Moment hierarchy for the spin-1/2 anisotropic XY model on the martini lattice with centred triangles, J = (1, 1, 1), η = −0.5

Spins 1/2 with Pauli matrices X, Y, Z sit on the infinite martini lattice with centred triangles. Its 2D cell has five sites (A1 to A3, B, C), and B(0,−1) is B shifted by (0,−1) cells. Each cell's nine bonds form three symmetry classes:
class 1, J₁ = 1: A1–A2, A1–A3, A2–A3 (making triangles)
class 2, J₂ = 1: A1–B(0,−1), A2–B, A3–B(−1,0) (making three-arm stars)
class 3, J₃ = 1: A1–C, A2–C, A3–C (spokes, making three-arm stars)
H = Σ J (XᵢXⱼ + η YᵢYⱼ) counts each bond once, with η = −0.5. Bound the ground-state energy per site, e.

Bounds and proved ranges are rounded outwards (lower ends down, upper ends up). Gaps and percentages come from the printed numbers.

Let x₁, x₂, x₃ be the means of ⟨XX⟩ over each class and y₁, y₂, y₃ those of ⟨YY⟩ over each class. Then e = 0.6 x₁ + 0.6 x₂ + 0.6 x₃ − 0.3 y₁ − 0.3 y₂ − 0.3 y₃. One bond splits into blocks with ZZ = −1 and 1, with levels −0.5, 0.5, −1.5, 1.5. Term by term, e ≥ −(9/5) × 1.5 = −2.7000.

Any state bounds e from above. These repeat a unit along the given cell vectors, perhaps with commuting or disjoint gates on top, so that interval arithmetic can evaluate them on the infinite lattice.
optimized unit | repeated by | e ≤
ten unentangled spins | (1,0) (1,−2) | −1 + 10⁻⁶
ten spins with 18 commuting gates exp(−iθSᶻSᶻ), one a bond, in local axes | (1,0) (1,−2) | −1.1254
one 15-site cluster | (1,1) (1,−2) | −1.1499
one 15-site cluster joined by one 4-site, one 3-site and one 2-site gate | (1,1) (1,−2) | −1.1700

The matrix ⟨P†Q⟩ over any list of operators is positive semidefinite in every state. A ground state averaged over symmetries keeps its energy, so entries can be equated under translations and 6 point operations, and many vanish or coincide by spin symmetries and time reversal. Optimizing over the remaining entries, or moments, is a semidefinite program, whose dual certificate is verified in interval arithmetic. Lists are centred on A1, B and C, with 1 included, and reach is the sum of an operator's sites' distances from the centre, in bonds. For example, with A1, A2, B(0,−1), C as sites 0 to 3, the matrix's real part includes
P \ Q | X₀ | X₁ | X₂ | iZ₀Y₂ | iZ₀Y₃
X₀ | 1 | x₁ | x₂ | y₂ | y₃
X₁ | x₁ | 1 | ⟨X₁X₂⟩ | 0 | 0
X₂ | x₂ | ⟨X₁X₂⟩ | 1 | −⟨Z₀Z₂⟩ | 0
iZ₀Y₂ | y₂ | 0 | −⟨Z₀Z₂⟩ | 1 | ⟨Y₂Y₃⟩
iZ₀Y₃ | y₃ | 0 | 0 | ⟨Y₂Y₃⟩ | 1

rung | operators added (how many at each centre) | moments | e ≥ | relative gap to −1.1700 | seconds
1 | X, Y, Z to reach 1 (15+12+12); H's own bond strings to reach 1 (8+6+6) | 18 | −1.3472 | 15% | <0.1
2 | X, Y, Z to reach 3 (57+57+39); H's own bond strings to reach 4 (22+42+18) | 230 | −1.3472 | 15% | <0.1
3 | other Pauli strings on bonds to reach 3 (77+84+63) | 516 | −1.2561 | 7.4% | 0.3
4 | products of spins two steps apart to reach 2 (63+108+27) | 1056 | −1.2465 | 6.5% | 1
5 | three-spin products to reach 2 (162+81+81) | 1371 | −1.2302 | 5.1% | 2
6 | H's own bond strings to reach 8 (114+84+102); products of spins two steps apart to reach 3 (99+108+81); three-spin products to reach 4 (405+324+351) | 4354 | −1.2170 | 4.0% | 25
Three-spin products live on connected triples.

Starting from rung 5's −1.2302, each group of operators is either dropped or extended by one shell, and the extensions' gains were used to choose rung 6:
operators | e ≥ if dropped | next reach (how many) | moments | e ≥ if extended
X, Y, Z | −1.2407 | 4 (105+93+93) | 2250 | −1.2285
H's own bond strings | −1.2306 | 5 (42+54+30) | 1648 | −1.2283
other Pauli strings on bonds | −1.2450 | 4 (77+147+63) | 1752 | −1.2297
products of spins two steps apart | −1.2346 | 3 (99+108+81) | 1554 | −1.2294
three-spin products | −1.2465 | 3 (297+324+189) | 1953 | −1.2202
Dropping three-spin products costs most, 0.0163 or 27% of that rung's gap. Of the extensions that were run, that of three-spin products gains most, 0.01 or 17% of that rung's gap.

Rung 6 raises the −2.7000 found by hand to −1.2170, with a separate certificate that isn't printed. So −1.2170 ≤ e ≤ −1.1700, which is 0.1700 to 0.2170 below the unentangled state's −1. Diagonalizing 10 sites with periods (1,0) (1,−2) gives an uncertified −1.2037. Minimizing and maximizing a mean under rung 5 and e ≤ −1.1700 bounds it too.
symmetry-averaged mean | rung 6, uncertified | best trial state | proved range
x₁ | −0.246 | −0.230 | −0.333 to −0.008
x₂ | −0.593 | −0.501 | −0.877 to −0.270
x₃ | −0.269 | −0.248 | not run
y₁ | 0.592 | 0.648 | not run
y₂ | 0.539 | 0.549 | not run
y₃ | 0.710 | 0.745 | 0.320 to 0.903
XX on A1–A2(0,−1) (2 steps) | 0.388 | not run | −0.007 to 0.804
XX on A1–B (2 steps) | 0.194 | not run | −0.099 to 0.326
XX on A1–C(0,−1) (3 steps) | −0.068 | not run | −0.483 to 0.242
XX on A1–A2(−1,0) (3 steps) | −0.154 | not run | not run
XX on A1–A1(1,0) (4 steps) | −0.103 | not run | not run

At other values of η, rung 5 and a state with commuting gates, its repeating unit and angles chosen afresh for each row, give these bounds, beside some of the rung's uncertified means:
η | e ≥ | e ≤ | relative gap | y₁ | y₂ | y₃ | XX on A1–A2(0,−1)
−1.1 | −2.1262 | −2.1064 | 0.94% | 0.92 | 0.92 | 0.94 | 0.06
−0.9 | −1.7990 | −1.7682 | 1.7% | 0.88 | 0.88 | 0.91 | 0.10
−0.7 | −1.4918 | −1.4388 | 3.7% | 0.79 | 0.79 | 0.85 | 0.18
−0.3 | −1.0644 | −1.0451 | 1.8% | 0.27 | 0.22 | 0.40 | 0.78
−0.1 | −1.0052 | −1.0046 | 0.060% | 0.05 | 0.05 | 0.09 | 0.98
0.3 | −1.0386 | −1.0310 | 0.74% | −0.09 | −0.15 | −0.18 | 0.92